Ground-state bootstrap of a star of double wells

On the whole of ℝ⁴, with ħ = 1, H = 0.5p_x² + 0.5p_y² + 0.125p_z² + 0.5p_w² + V and
  V = −(x² + y² + z² + w²) + (x⁴ + y⁴ + z⁴ + w⁴) + 0.5[(x − w)² + (x − y)² + (x − z)²].
Bound the ground energy E₀ on both sides.

Bounds, including derived ones, are rounded outwards (lower ones down, upper ones up). Widths, growth factors and percentages come from the printed numbers, and keep two significant digits.

Expanded, V = x⁴ + y⁴ + z⁴ + w⁴ + 0.5x² − xy − xz − xw − 0.5y² − 0.5z² − 0.5w². The ground state is invariant under (x, y, z, w) → (−x, −y, −z, −w) and (y, w) → (w, y). The partial derivatives of V are
  V_x = 4x³ + x − y − z − w
  V_y = 4y³ − x − y
  V_z = 4z³ − x − z
  V_w = 4w³ − x − w
Stationarity, ⟨[H, O]⟩ = 0, gives
  O = xp_x: ⟨p_x²⟩ = 4⟨x⁴⟩ + ⟨x²⟩ − ⟨xy⟩ − ⟨xz⟩ − ⟨xw⟩
  O = yp_y: ⟨p_y²⟩ = 4⟨y⁴⟩ − ⟨xy⟩ − ⟨y²⟩
  O = zp_z: ⟨p_z²⟩ = 16⟨z⁴⟩ − 4⟨xz⟩ − 4⟨z²⟩
  O = xp_y − yp_x: −4⟨x³y⟩ + 4⟨xy³⟩ − ⟨x²⟩ − 2⟨xy⟩ + ⟨y²⟩ + ⟨yz⟩ + ⟨yw⟩ = 0
  O = 0.25xp_z − zp_x: −4⟨x³z⟩ + ⟨xz³⟩ − 0.25⟨x²⟩ − 1.25⟨xz⟩ + ⟨yz⟩ + ⟨z²⟩ + ⟨zw⟩ = 0
  O = xp_w − wp_x: −4⟨x³w⟩ + 4⟨xw³⟩ − ⟨x²⟩ − 2⟨xw⟩ + ⟨yw⟩ + ⟨zw⟩ + ⟨w²⟩ = 0
So E₀ = ⟨ε⟩, with ε = 3x⁴ + 3y⁴ + 3z⁴ + 3w⁴ + x² − 2xy − 2xz − 2xw − y² − z² − w².

Every state has ⟨O†O⟩ ≥ 0, and the ground state also has ⟨O†[H, O]⟩ ≥ 0, as O cannot lower its energy. For O = ∂_x + W, with a polynomial W, these are ⟨P⟩ ≥ 0 and ⟨N⟩ ≥ 0, where
  P = xV_x + W² − W_x, N = ½V_xx − 2WV_x + 0.5W_x² + 0.5W_y² + 0.125W_z² + 0.5W_w², and likewise in the other variables, with their own ⟨p²⟩ from above as the first term of P.

From below:
  O = ∂_x + 1.6x − 0.4y − 0.6z − 0.4w: P₁ = 4x⁴ + 3.56x² − 2.28xy − 2.92xz − 2.28xw + 0.16y² + 0.48yz + 0.32yw + 0.36z² + 0.48zw + 0.16w² − 1.6
  O = ∂_y − 0.4x + 1.1y − 0.2z − 0.1w: P₂ = 4y⁴ + 0.16x² − 1.88xy + 0.16xz + 0.08xw + 0.21y² − 0.44yz − 0.22yw + 0.04z² + 0.04zw + 0.01w² − 1.1
  O = ∂_z − 0.6x − 0.2y + 1.5z − 0.2w: P₃ = 16z⁴ + 0.36x² + 0.24xy − 5.8xz + 0.24xw + 0.04y² − 0.6yz + 0.08yw − 1.75z² − 0.6zw + 0.04w² − 1.5
  O = ∂_w − 0.4x − 0.1y − 0.2z + 1.1w: P₄ = 4w⁴ + 0.16x² + 0.08xy + 0.16xz − 1.88xw + 0.01y² + 0.04yz − 0.22yw + 0.04z² − 0.44zw + 0.21w² − 1.1
  ε − 0.5P₁ − 0.5P₂ − 0.125P₃ − 0.5P₄ = x⁴ + y⁴ + z⁴ + w⁴ − 0.985x² + 0.01xy + 0.025xz + 0.01xw − 1.195y² + 0.035yz + 0.05yw − 1.00125z² + 0.035zw − 1.195w² + 2.0875
This is 0.8 plus a sum of squares, whose exact Gram matrix has size 11.
Hence E₀ ≥ 0.8.

From above:
  O = ∂_x + 2.8x − 0.1y − 0.2z − 0.1w: N₅ = −22.4x⁴ + 0.8x³y + 1.6x³z + 0.8x³w + 0.4x² + 5.8xy + 6xz + 5.8xw − 0.2y² − 0.6yz − 0.4yw − 0.4z² − 0.6zw − 0.2w² + 4.435
  O = ∂_y − 0.1x + 2.8y − 0.1z: N₆ = 0.8xy³ − 22.4y⁴ + 0.8y³z − 0.2x² + 5.4xy − 0.2xz + 11.6y² − 0.2yz + 3.42625
  O = ∂_z − 0.2x − 0.1y + 4.5z − 0.1w: N₇ = 1.6xz³ + 0.8yz³ − 36z⁴ + 0.8z³w − 0.4x² − 0.2xy + 8.6xz − 0.2xw − 0.2yz + 15z² − 0.2zw + 2.06125
  O = ∂_w − 0.1x − 0.1z + 2.8w: N₈ = 0.8xw³ + 0.8zw³ − 22.4w⁴ − 0.2x² − 0.2xz + 5.4xw − 0.2zw + 11.6w² + 3.42625
  −ε − 0.18N₅ − 0.16N₆ − 0.095N₇ − 0.16N₈ = 1.032x⁴ − 0.144x³y − 0.288x³z − 0.144x³w − 0.128xy³ − 0.152xz³ − 0.128xw³ + 0.584y⁴ − 0.128y³z − 0.076yz³ + 0.42z⁴ − 0.076z³w − 0.128zw³ + 0.584w⁴ − 0.97x² + 0.111xy + 0.167xz + 0.111xw − 0.82y² + 0.159yz + 0.072yw − 0.353z² + 0.159zw − 0.82w² − 2.09051875
This is −3.1 plus a sum of squares, whose exact Gram matrix has size 11.
Hence E₀ ≤ 3.1.

Give weight 1 to x, y, z and w and weight 2 to each momentum. Both conditions, for all O up to a total weight, and stationarity, for products of two such O, form a semidefinite program in the moments. Its least and greatest ⟨H⟩ bound E₀, and its duals are checked exactly. The width between the bounds is relative to the zero-point energy, E₀ − min V ≈ 2.92.

constraints | free moments | lower | upper | width | seconds
⟨V⟩ with position moments only | 29 | −1.0001 | none | — | 0.03
weight 2, without ⟨O†[H, O]⟩ ≥ 0 | 26 | 0.91 | none | — | 0.03
weight 2 (19 operators) | 26 | 0.91 | 3.01 | 0.72 | 0.06
weight 3 (55 operators) | 88 | 1.903 | 2.08 | 0.061 | 0.6
weight 4 (140 operators) | 228 | 1.91789 | 1.9229 | 0.0017 | 18

Trial states give E₀ ≤ 1.998 (Hartree product) and E₀ ≤ 1.91801 (15 oscillator states a variable). The bootstrap's upper bound passes the first at weight 4.

With constraints left out at weight 3, each bound's distance from the opposite end of the best interval, [1.91789, 1.91801], grows by the factor in brackets:

restriction | lower | upper
no O above weight 2 mixes variables | 1.896 (×1.5) | 2.13 (×1.3)
no O above weight 2 mixes three variables | 1.903 (×1.0) | 2.08 (×1.0)
⟨O†O⟩ only without momenta | 0.01 (×130) | 2.93 (×6.2)
⟨O†[H, O]⟩ ≥ 0 only to weight 2, stationarity kept | 0.91 (×67) | 3.01 (×6.7)
no O of weight 3 acts on x | 1.70 (×15) | 2.30 (×2.4)

The same constraints bound other means. The further columns are uncertified.

mean of | certified at weight 3 | a loose optimum at weight 2, without ⟨O†[H, O]⟩ ≥ 0 | Hartree product state
x² | [0.269, 0.310] | 0.5055 | 0.26
y² | [0.313, 0.362] | 0.58 | 0.33
z² | [0.216, 0.292] | 0.48 | 0.23
xy | [0.041, 0.087] | 0.23 | 0 within 10⁻⁴
zw | [−0.008, 0.067] | 0.17 | 0 within 10⁻⁴
yw | [−0.011, 0.055] | 0.15 | 0 within 10⁻⁴
x⁴ | [0.211, 0.253] | 0.2556 | 0.18
p_x² | [0.988, 1.050] | 0.81 | 0.99

The loose optimum has ⟨x⁴⟩/⟨x²⟩² = 1.00, as if |x| took a single value, while the true ratio is in [2.1, 3.5]. O = 0.11x + 0.05y + z + 0.05w − 0.01x³ − 0.01x²y − 0.01x²w has zero mean, ⟨O[H, O]⟩ ≤ 0.1325 and ⟨O²⟩ ≥ 0.2327, so E₁ − E₀ ≤ 0.570 (diagonalization gives 0.485). A Gaussian with variances 0.25, 0.31, 0.21 and 0.31 gives E₀ ≤ 2.062, above the best upper bound by 4.9% of the zero-point energy.